Choosing moments to bound the energy of an open chain of 6 sites in the attractive Hubbard model

The six sites have one orbital each, and the five bonds are 1–2–3–4–5–6. The Hamiltonian is H = −t Σ hᵢⱼ + U Σ nᵢ↑nᵢ↓, where hᵢⱼ = Σσ (c†ᵢσ cⱼσ + h.c.) hops along a bond. Here t = 1 and U = −4, so energies are in units of t.

E₀ is the lowest energy of this finite lattice model with six electrons. Which of 10 families of constraints raise a lower bound on it most cheaply?

Bounds are rounded outwards (lower ones down, upper ones up), and in the table of candidates, shares between 1.5% and 2% are rounded down. Unless stated otherwise, gaps and percentages come from the printed numbers.

The one-electron levels are ±1.802, ±1.247 and ±0.445, so six free electrons close a shell below a gap of 0.890, at a total of −6.99. With the interaction, the best determinant found gives E₀ ≤ −14.3724, and a Lanczos vector of spin 0 over 400 determinants gives E₀ ≤ −15.0925. Their difference, 0.7201, serves as the correlation energy.

A ground state makes the matrix ⟨A†B⟩ positive semidefinite for A, B in any list of operators, and has ⟨A†(Σnᵢ − 6)⟩ = 0, so the least ⟨H⟩ under these conditions is a lower bound. The first list has 1, cᵢσ, nᵢ, nᵢ↑nᵢ↓, cᵢ↑cᵢ↓, the spins Sᵢ and their adjoints. Averaging over spin rotations, particle–hole conjugation and the symmetry (1↔6, 2↔5, 3↔4) leaves 45 unknown moments, and the bound is −18.9880, which up to rounding is the free value plus U for three pairs. No state has the optimal moments found. They make site 2 empty, single and double with probabilities p₀ = 0.500, p₁ = 0.000 and p₂ = 0.500, for which Cauchy–Schwarz limits √(⟨h₁₂⟩² + ⟨h₂₃⟩²) to √(8p₁)(√p₀ + √p₂) = 0.00, yet they have √(1.742² + 0.967²) = 1.99.

At site 2 the equations of motion are
  [c₂↑, H] = −c₁↑ − c₃↑ − 4n₂↓c₂↑,
  [n₂↓c₂↑, H] = −4n₂↓c₂↑ − (n₂↓c₁↑ − S⁻₂c₁↓ + c†₁↓c₂↑c₂↓) − (n₂↓c₃↑ − S⁻₂c₃↓ + c†₃↓c₂↑c₂↓).
They suggest some of these 10 candidates, each taken together with adjoints, spin-rotated images and i ↔ j:
- Hubbard operators: nᵢ↓cᵢ↑ on the 6 sites
- spin-flip hops: c†ᵢ↑cⱼ↓ on the 5 bonds
- singlet pairs: cᵢ↑cⱼ↓ − cᵢ↓cⱼ↑ on the 5 bonds
- spin-dressed electrons: Sᶻᵢcⱼ↑ + S⁻ᵢcⱼ↓ on the 5 bonds
- pair-dressed holes: c†ⱼ↓cᵢ↑cᵢ↓ on the 5 bonds
- spin-3/2 operators: S⁺ᵢcⱼ↓ on the 5 bonds
- assisted hops: Σσ (nᵢ,−σ − ½)c†ᵢσ cⱼσ on the 5 bonds
- distant hops: c†ᵢσ cₖσ′ on the 4 pairs i, k two bonds apart
- distant pairs: cᵢσ cₖσ′ on the 4 pairs i, k two bonds apart
- four-site density matrices: ρ ⪰ 0 on the 3 connected sets of four

Each round tries every candidate left. The table gives the share of the remaining gap that it closes, and in brackets the moments that it adds. Of those that close at least 2% and a third of the round's largest share, the best per added moment is kept. A row ends when its family is kept. We stop after six rounds. Figures for sets whose bounds aren't printed use unrounded values.

candidate | round 1 | round 2 | round 3 | round 4 | round 5 | round 6
Hubbard operators | 89% (12)
spin-flip hops | 68% (12) | 0% (12) | 50% (4)
singlet pairs | 0% (6) | 0% (6) | 2% (2) | 3% (2)
spin-dressed electrons | 64% (23) | 23% (30) | 26% (10) | 1% (10) | 0% (10) | 0% (10)
pair-dressed holes | 0% (18) | 22% (28) | 30% (10) | 1% (10) | 0.1% (10) | 0% (10)
spin-3/2 operators | 0% (17) | 0% (14) | 0% (4) | 0% (4) | 0% (4) | 0% (4)
assisted hops | 65% (63) | 0% (60) | 22% (20) | 6% (20) | 4% (20)
distant hops | 0% (35) | 0% (31) | 0% (13) | 1.6% (13) | 1.6% (13) | 3% (25)
distant pairs | 0% (20) | 0% (16) | 0% (7) | 0% (7) | 1% (7) | 1% (7)
four-site density matrices | 99% (675) | 92% (666)

round | added | moments | largest block | seconds for the kept set | E₀ ≥ | gap/correlation energy
1 | Hubbard operators | 57 | 6 | 0.03 | −15.5077 | 58%
2 | four-site density matrices | 723 | 20 | 1.1 | −15.1260 | 4.7%
3 | spin-flip hops | 727 | 20 | 1.2 | −15.1092 | 2.3%
4 | singlet pairs | 729 | 20 | 0.9 | −15.1087 | 2.2%
5 | assisted hops | 749 | 20 | 0.9 | −15.1080 | 2.2%
6 | distant hops | 774 | 20 | 1.5 | −15.1076 | 2.1%

The pair-dressed holes work together with the Hubbard operators: they raise the bound by under 0.001 in round 1, but by 0.093 in round 2. Once the Hubbard operators are in, the gain from four-site density matrices falls from 3.854 to 0.3817. Leaving one family out of the final set multiplies its gap by 1.00 (Hubbard operators), 17 (four-site density matrices), 1.71 (spin-flip hops), 1.01 (singlet pairs), 1.05 (assisted hops) and 1.03 (distant hops).

Here are some uncertified moments of the optima found, beside the symmetry-averaged trial state's. Spin correlations are left out where the energy needn't fix them yet.

moment | round 1 | round 2 | round 6 | trial state
⟨n₁↑n₁↓⟩ | 0.442 | 0.427 | 0.428 | 0.428
⟨n₂↑n₂↓⟩ | 0.402 | 0.401 | 0.402 | 0.401
⟨n₃↑n₃↓⟩ | 0.413 | 0.401 | 0.401 | 0.402
⟨h₁₂⟩ | 1.215 | 1.269 | 1.272 | 1.292
⟨h₂₃⟩ | 0.981 | 0.769 | 0.754 | 0.727
⟨h₃₄⟩ | 1.066 | 1.219 | 1.207 | 1.206
⟨S₁·S₂⟩ | – | −0.093 | −0.094 | −0.096
⟨S₂·S₃⟩ | – | −0.047 | −0.045 | −0.044
⟨S₃·S₄⟩ | – | −0.089 | −0.086 | −0.086

With the multipliers checked in interval arithmetic, the families kept give −15.1076 ≤ E₀ ≤ −15.0925. For other values of U, here is the bracket with the first list and Hubbard operators, and the share of it that one more family closes.

U | −8 | −2 | 1 | 2 | 4 | 8 | 16
E₀ ≤ | −25.768 | −10.546 | −5.628 | −4.546 | −3.092 | −1.768 | −0.921
E₀ ≥ | −26.196 | −10.766 | −5.703 | −4.766 | −3.508 | −2.196 | −1.204
spin-flip hops | 0% | 0% | 0% | 0% | 0% | 0% | 0%
singlet pairs | 0% | 0% | 0% | 0% | 0% | 0% | 0%
spin-dressed electrons | 14% | 32% | 61% | 62% | 61% | 62% | 64%
pair-dressed holes | 24% | 21% | 17% | 14% | 10% | 7% | 2%
spin-3/2 operators | 0% | 0% | 0% | 0% | 0% | 0% | 0%
assisted hops | 0% | 0% | 0% | 0% | 0% | 0% | 0%
distant hops | 0% | 0% | 0% | 0% | 0% | 0% | 0%
distant pairs | 0% | 0% | 0% | 0% | 0% | 0% | 0%
four-site density matrices | 97% | 88% | 86% | 87% | 91% | 93% | 94%